The first gap of a non-separable three-dimensional optical lattice, without searching the zone

An atom in the infinite continuum has H = −(∂x² + ∂y² + 1.5∂z²) + V, of period 2π in each coordinate, with

V = −C₁ − 0.8 C₂ − C₃ − 0.1 C₄ − 0.3 C₅ − 0.3 C₆ + 0.4 C₇
C₁ = cos x
C₂ = cos y
C₃ = cos z
C₄ = cos x cos z
C₅ = cos 2y
C₆ = cos 2z
C₇ = cos x cos 2y

All quantities are dimensionless, and Eₙ(k) is the nth Bloch level. Bound Δ = min E₂(k) − max E₁(k).

Bounds are rounded outwards (lower ones down, upper ones up). Percentages and bounds on Δ come from the printed numbers.

First compare with separable potentials. For factors in [−1, 1], a product falls short of 1 by at most the sum of their shortfalls, and is at most the mean of their squares. Both bounds are exact at the origin:

−1 + cos x + cos z ≤ C₄ ≤ 1/2 + (1/4) cos 2x + (1/4) cos 2z
−1 + cos x + cos 2y ≤ C₇ ≤ 1/2 + (1/4) cos 2x + (1/4) cos 4y
V ≥ V₋ = −0.45 − 0.6 cos x − 0.025 cos 2x − 0.8 cos y + 0.1 cos 2y − cos z − 0.325 cos 2z
V ≤ V₊ = 0.3 − 1.1 cos x + 0.1 cos 2x − 0.8 cos y − 0.3 cos 2y + 0.1 cos 4y − 1.1 cos z − 0.3 cos 2z

Their bands are sums of one-dimensional bands, whose edges are periodic or antiperiodic levels. Leaving out the constants:

axis | V₋: band 1 starts above | V₋: band 2 starts above | V₊: band 1 ends below
x | −0.161 | 0.502 | −0.394
y | −0.249 | 0.531 | −0.277
z | −0.332 | 0.824 | −0.314

So E₁ ≤ 0.3 − 0.394 − 0.277 − 0.314 = −0.685 and, exciting along x, E₂ ≥ −0.45 + 0.502 − 0.249 − 0.332 = −0.529. That proves Δ ≥ 0.156.

Next put walls at x, y, z = ±π. Every Bloch state is allowed by free (Neumann) walls, and every state within hard (Dirichlet) walls obeys any Bloch condition. So at all k, E₂ is at least the second free level N₂, and E₁ at most the first hard level D₁. The box's states separate by parity. Term by term V ≥ −(1×1 + 0.8×1 + 1×1 + 0.1×1 + 0.3×1 + 0.3×1 + 0.4×1) = −3.9, and subdividing the cell proves V ≥ v = −3.11.

The factor cosⁿ(x/2) vanishes on the walls, and has ⟨−∂x²⟩ = n²/(8n − 4) and ⟨cos hx⟩ = n!²/[(n − h)!(n + h)!]. The product with n = 2, 2 and 2 has kinetic energy 1/3 + 1/3 + 1/2, and ⟨C₁⟩ = 2/3, ⟨C₂⟩ = 2/3, ⟨C₃⟩ = 2/3, ⟨C₄⟩ = 4/9, ⟨C₅⟩ = 1/6, ⟨C₆⟩ = 1/6 and ⟨C₇⟩ = 1/9. So D₁ ≤ −0.800, which with the bound from V₋ gives Δ ≥ 0.271.

N₂ is the least of the second all-even free level and the other parities' lowest ones.

In large bases of sines and cosines, Ritz's method and a Schur complement, with V ≥ −3.11 on the omitted functions, give:

walls | first function | its energy | lowest level | second level
free | 1 | 0 | [−1.013, −1.012] | [0.435, 0.436]
free | sin(z/2) | 0.875 | [0.189, 0.190] | –
free | sin(y/2) | 0.65 | [−0.17976, −0.17975] | –
free | sin(x/2) | 0.75 | [−0.060, −0.059] | –
free | sin(y/2) sin(z/2) | 1.525 | [1.025, 1.026] | –
free | sin(x/2) sin(z/2) | 1.6 | [1.071, 1.072] | –
free | sin(x/2) sin(y/2) | 1.4 | [0.879, 0.880] | –
free | sin(x/2) sin(y/2) sin(z/2) | 2.25 | [2.015, 2.016] | –
hard | cos(x/2) cos(y/2) cos(z/2) | −0.55 | [−0.86304, −0.86303] | –

So N₂ ≥ −0.17976, from the sin(y/2) level, D₁ ≤ −0.86303, and Δ ≥ 0.68327. Conversely, E₂ ≤ −0.17975 at k = (0, 1/2, 0) and E₁ ≥ −0.86304 at (1/2, 1/2, 1/2), so Δ ≤ 0.68329. Reflected in the walls, a box's states are Bloch states, and here the walls lose nothing within the precision. Smaller bases, with at least one function for each level, fall short of that upper bound on Δ as follows.

kinetic energy up to | free functions | N₂ ≥ | D₁ ≤ | Δ ≥ | relative shortfall | time
1 | 10 | −2.11 | −0.54 | −1.57 | 330% | 37 ms
2.5 | 28 | −0.97 | −0.54 | −0.43 | 163% | 95 ms
5 | 65 | −0.209 | −0.839 | 0.630 | 7.8% | 39 ms
10 | 158 | −0.1801 | −0.8623 | 0.6822 | 0.16% | 62 ms
20 | 400 | −0.17976 | −0.86302 | 0.68326 | 0.0044% | 69 ms

Moving one pair of walls to 0 and 2π gives N₂ ≥ −0.981 and D₁ ≤ 0.058 for x; N₂ ≥ −0.969 and D₁ ≤ −0.082 for y; N₂ ≥ −0.94 and D₁ ≤ 0.273 for z. Each of these fails to separate the bands.